17 strictly correlated electrons in a dome-shaped cloud with a Gaussian core

In continuous three-dimensional space, 17 electrons have a density ρ that is the sum of a part ∝ exp(−r²), holding 6, and a part ∝ (1 − r²/100) for r < 10, holding 11. Pairs at distance d repel with w = 1/d. V is the least mean repulsion of any plan, a joint distribution of the 17 positions with density ρ.

Bounds on V are rounded outwards (lower ones down, upper ones up), and percentages come from the printed numbers unless stated otherwise. Each ⟨1/r⟩_k is rounded up.

A simple plan puts electron k in the k-th concentric shell of unit charge, in a random direction. By Newton's theorem it sees the inner ones as central charges, so V ≤ Σ(k − 1)⟨1/r⟩_k ≤ 1·1.31 + 2·1.03 + 3·0.848 + 4·0.709 + 5·0.571 + 6·0.380 + 7·0.258 + 8·0.213 + 9·0.187 + 10·0.170 + 11·0.156 + 12·0.145 + 13·0.136 + 14·0.127 + 15·0.119 + 16·0.109 ≤ 31.4.

Upper bounds. The mean number N(r) within r is 1, 2, … at r = 0.656, 0.882, 1.08, 1.29, 1.56, 2.05, 3.39, 4.34, 5.05, 5.64, 6.18, 6.68, 7.17, 7.66, 8.18, 8.78. Cut ρ into 1700 thin shells of equal weight, deal them into 100 equally likely configurations, optimize each one's angles and rotate it at random. Placing electrons at N(r) = t, 1 + t, 2 + t, … for 0 < t < 1 gives V ≤ 27.4305, the zigzag t, 2 − t, 2 + t, 4 − t, 4 + t, … gives 27.3584, and annealing the deal gives 27.3497 (9 s).

Lower bounds. Suppose w ≥ g = u(r) + u(r′) + Σ_{l≤L} K_l(r, r′) P_l(cos θ) at all radii and mutual angles θ, where each kernel K_l is positive semidefinite. Summed over all pairs and self-pairs, its term is a sum of squared multipole moments, which average at least those of ρ (zero for l > 0). So V ≥ 16∫ρu + ½∬ρρK₀ − ½Σ∫ρK_l(r, r). A semidefinite program finds g in 20 radial splines, and interval arithmetic checks it everywhere, lowering it slightly where needed. Gaps to the best plan are relative to its repulsion:
L | unknowns | V ≥ | gap | time | g at r = r′ = 4.7
0 | 210 | 21.6947 | 21% | 4 s | 0.106
1 | 420 | 26.5795 | 2.8% | 5 s | 0.149 + 0.061 cos θ
2 | 630 | 27.2034 | 0.53% | 6 s | 0.162 + 0.080 cos θ + 0.024 P₂
3 | 840 | 27.3271 | 0.083% | 9 s | 0.170 + 0.093 cos θ + 0.039 P₂ + 0.011 P₃
4 | 1050 | 27.3320 | 0.065% | 11 s | 0.171 + 0.095 cos θ + 0.042 P₂ + 0.013 P₃ + 0.002 P₄
6 | 1470 | 27.3324 | 0.063% | 15 s | 0.171 + 0.095 cos θ + 0.042 P₂ + 0.013 P₃ + 0.002 P₄
Terms of g under 0.0005 in size are left out.

So 27.3324 ≤ V ≤ 27.3497. What follows is uncertified. In the best plan, multipole fluctuations account for 2% of the unrounded gap (l = 0), 6% (l = 1), 7% (l = 2), 12% (l = 3) and 5% (l = 4). The rest is any other l, w − g on the plan's pairs, and discretization.

The bound's derivative approximates the Kantorovich potential v = δV/δρ; a trap −v would balance the repulsion. The last three columns are averages over the best plan, for an electron at r and for the count within r:
r | N(r) | ρ | v − v(9.5) | r² × outward force | distance to nearest neighbour | count's variance
0.36 | 0.20 | 0.95 | 5.07 | 0.15 | 1.2 | 0.2
0.54 | 0.60 | 0.81 | 4.85 | 0.41 | 1.2 | 0.2
0.95 | 2.34 | 0.44 | 4.19 | 1.51 | 1.2 | 0.4
1.3 | 4.04 | 0.21 | 3.63 | 2.55 | 1.4 | 0.1
1.9 | 5.79 | 0.035 | 2.85 | 4.00 | 1.8 | 0.3
4 | 7.59 | 0.0055 | 1.39 | 7.12 | 3.3 | 0.2
5.3 | 9.40 | 0.0047 | 0.902 | 8.91 | 4.4 | 0.3
6.2 | 11.04 | 0.0040 | 0.645 | 10.00 | 5.2 | 0.3
7.1 | 12.87 | 0.0033 | 0.431 | 10.98 | 6.0 | 0.5
8 | 14.67 | 0.0024 | 0.250 | 11.89 | 6.6 | 0.3
9.1 | 16.43 | 0.0011 | 0.0614 | 12.85 | 6.7 | 0.3
9.5 | 16.81 | 0.00064 | 0 | 13.15 | 7.0 | 0.2

How closely the rounded series for g follow w at r = r′ = 4.7 (rounded and not yet lowered, they can slightly exceed it):
θ | w | L = 1 | L = 2 | L = 4 | L = 6
15° | 0.815 | 0.208 | 0.261 | 0.312 | 0.312
30° | 0.411 | 0.202 | 0.246 | 0.284 | 0.284
45° | 0.278 | 0.192 | 0.225 | 0.246 | 0.246
60° | 0.213 | 0.180 | 0.199 | 0.207 | 0.207
75° | 0.175 | 0.165 | 0.173 | 0.175 | 0.175
90° | 0.150 | 0.149 | 0.150 | 0.151 | 0.151
105° | 0.134 | 0.133 | 0.132 | 0.134 | 0.134
120° | 0.123 | 0.119 | 0.119 | 0.123 | 0.123
150° | 0.110 | 0.096 | 0.108 | 0.111 | 0.111
180° | 0.106 | 0.088 | 0.106 | 0.107 | 0.107

Each program's dual is a relaxed pair distribution. In any plan 17 + 2⟨Σ_{i<j} P_l(cos θ)⟩ is a mean square, but these distributions need to keep it nonnegative only for l ≤ L:
l | L = 1 | L = 2 | L = 4 | L = 6 | plan
1 | 0.1 | 0.1 | 0.1 | 0.1 | 0.1
2 | −112 | 0.4 | 0.8 | 0.8 | 0.6
3 | 39 | −97 | 1.5 | 1.5 | 0.9
4 | 107 | 107 | 18 | 18 | 20
5 | −9 | −0.5 | 21 | 25 | 28
6 | −48 | 77 | 36 | 40 | 23